Exact dimer ground states of a spin-(3/2, 3/2, ½, ½, ½) chain with two dimers and a lone spin per cell

Each cell n ∈ ℤ has spins aₙ, bₙ, cₙ, dₙ and fₙ of lengths 3/2, 3/2, ½, ½ and ½ (ħ = 1), in that order. With Tₙ = aₙ + bₙ and Uₙ = cₙ + dₙ,

H = D + λV, D = Σₙ [0.5 Tₙ² + Uₙ²], V = Σₙ [dₙ·Tₙ₊₁ + fₙ·Tₙ₊₁ + aₙ·Uₙ − bₙ·Uₙ + 2 fₙ·Uₙ].

Singlets on these dimers have energy 0. Bracket the range −λ₋ ≤ λ ≤ λ₊ in which no state is lower.

Bounds are rounded outwards (lower ones down, upper ones up), but values after ≈ are rounded to the nearest. Percentages come from the printed bounds.

If C is a spin, or a sum of spins, outside a dimer of total spin T, and has length at most ℓ, then −r T²/2 ≤ C·T ≤ ℓ T²/2, with r = 1 for ℓ = ½ and ℓ + 1 otherwise, the triplet being the worst case. H ≥ 0 as long as each dimer's term in D pays for its terms in λV.

For λ > 0, the terms of V, grouped by dimer, obey (dₙ₋₁ + fₙ₋₁)·Tₙ ≥ −2 Tₙ²/2 and (aₙ + fₙ)·Uₙ + fₙ·Uₙ − bₙ·Uₙ ≥ −(3 + 1 + 3/2) Uₙ²/2, so λ₊ ≥ 4/11. H is also the sum of the translates of

0.5 T₂² + U₂² + λ[d₁·T₂ + f₁·T₂ + a₂·U₂ − b₂·U₂ + 2 f₂·U₂],

which on d₁…f₂ first turns negative at |λ| = 0.4367 for total spin ½, 0.4875 for 3/2, 0.8521 for 5/2 and 2.0257 for 7/2 (and no sooner for any other), so λ₊ ≥ 0.436.

Any state with ⟨λV⟩ < 0 wins once |λ| > ⟨D⟩/|⟨V⟩|. Trial states that gained little or nothing are left out. As a product state that repeats every two cells, couple a₁ with b₁ to a singlet, so that ⟨a₁·b₁⟩ = −15/4; couple c₁ with d₁ to a singlet, so that ⟨c₁·d₁⟩ = −3/4; likewise d₂ with f₂; couple b₂ + c₂ (spin 2) with a₂ to total spin ½, pointing down, so that ⟨a₂·b₂⟩ = −27/8, ⟨a₂·c₂⟩ = −9/8, ⟨bᶻ₂⟩ = −3/4, ⟨cᶻ₂⟩ = −1/4 and ⟨aᶻ₂⟩ = 1/2; point f₁ up. Per cell this has ⟨D⟩ = 15/16 and ⟨V⟩ = −7/4, so λ₊ ≤ 15/28 ≈ 0.5357. The best state of a finite run, with singlets and unpolarized lone spins elsewhere, gives λ₊ ≤ 0.4790 on a₁…f₁ (total spin ½), 0.4508 on f₁…f₂ (0) and 0.4478 on c₁…f₂ (0). Sharing each term among its copies in a cluster, equally or optimally, gives these lower bounds on λ₊:

best cluster tried of each length | equal shares | optimized | short of 0.4478 by | time
d₁…f₂ | 0.436 | 0.436 | 2.6% | 0.05 s
b₁…d₂ | 0.389 | 0.4412 | 1.5% | 0.2 s
a₁…d₂ | 0.344 | 0.4423 | 1.2% | 3 s

So 0.4423 ≤ λ₊ ≤ 0.4478. The lower bound comes from the row a₁…d₂, and the upper from the finite run c₁…f₂, by separate certificates that are not printed.

For λ < 0, the terms of −V, grouped by dimer, obey −(dₙ₋₁ + fₙ₋₁)·Tₙ ≥ −Tₙ²/2 and bₙ·Uₙ − (aₙ + fₙ)·Uₙ − fₙ·Uₙ ≥ −(5/2 + 2 + 1/2) Uₙ²/2, so λ₋ ≥ 2/5. H is also the sum of the translates of

0.5 T₂² + U₂² + λ[d₁·T₂ + f₁·T₂ + a₂·U₂ − b₂·U₂ + 2 f₂·U₂],

which on d₁…f₂ first turns negative at |λ| = 0.6046 for total spin ½, 0.5630 for 3/2, 0.5358 for 5/2 and 0.7649 for 7/2 (and no sooner for any other), so λ₋ ≥ 0.535.

As a product state that repeats every cell, couple a₁ + c₁ (spin 2) with b₁ to total spin ½, pointing up, so that ⟨a₁·b₁⟩ = −27/8, ⟨b₁·c₁⟩ = −9/8, ⟨aᶻ₁⟩ = 3/4, ⟨cᶻ₁⟩ = 1/4 and ⟨bᶻ₁⟩ = −1/2; point d₁, f₁ up. Per cell this has ⟨D⟩ = 17/8 and ⟨V⟩ = 7/2, so λ₋ ≤ 17/28 ≈ 0.6071. Finite runs give λ₋ ≤ 0.5742 on a₁…f₁ (total spin 3/2), 0.5560 on f₁…f₂ (2) and 0.5514 on c₁…f₂ (2). Matrix-product states of bond dimension χ give λ₋ ≤ 2.5834/4.7554 ≤ 0.5433 (χ = 4) and 2.5283/4.6832 ≤ 0.5399 (χ = 8). Clusters give these lower bounds on λ₋:

best cluster tried of each length | equal shares | optimized | short of 0.5399 by | time
d₁…f₂ | 0.5357 | 0.5357 | 0.78% | 0.05 s
d₁…a₃ | 0.5357 | 0.5357 | 0.78% | 0.1 s
d₁…b₃ | 0.495 | 0.5357 | 0.78% | 4 s

So 0.5357 ≤ λ₋ ≤ 0.5399. The lower bound comes from the row d₁…f₂, and the upper from the state with χ = 8, by separate certificates that are not printed.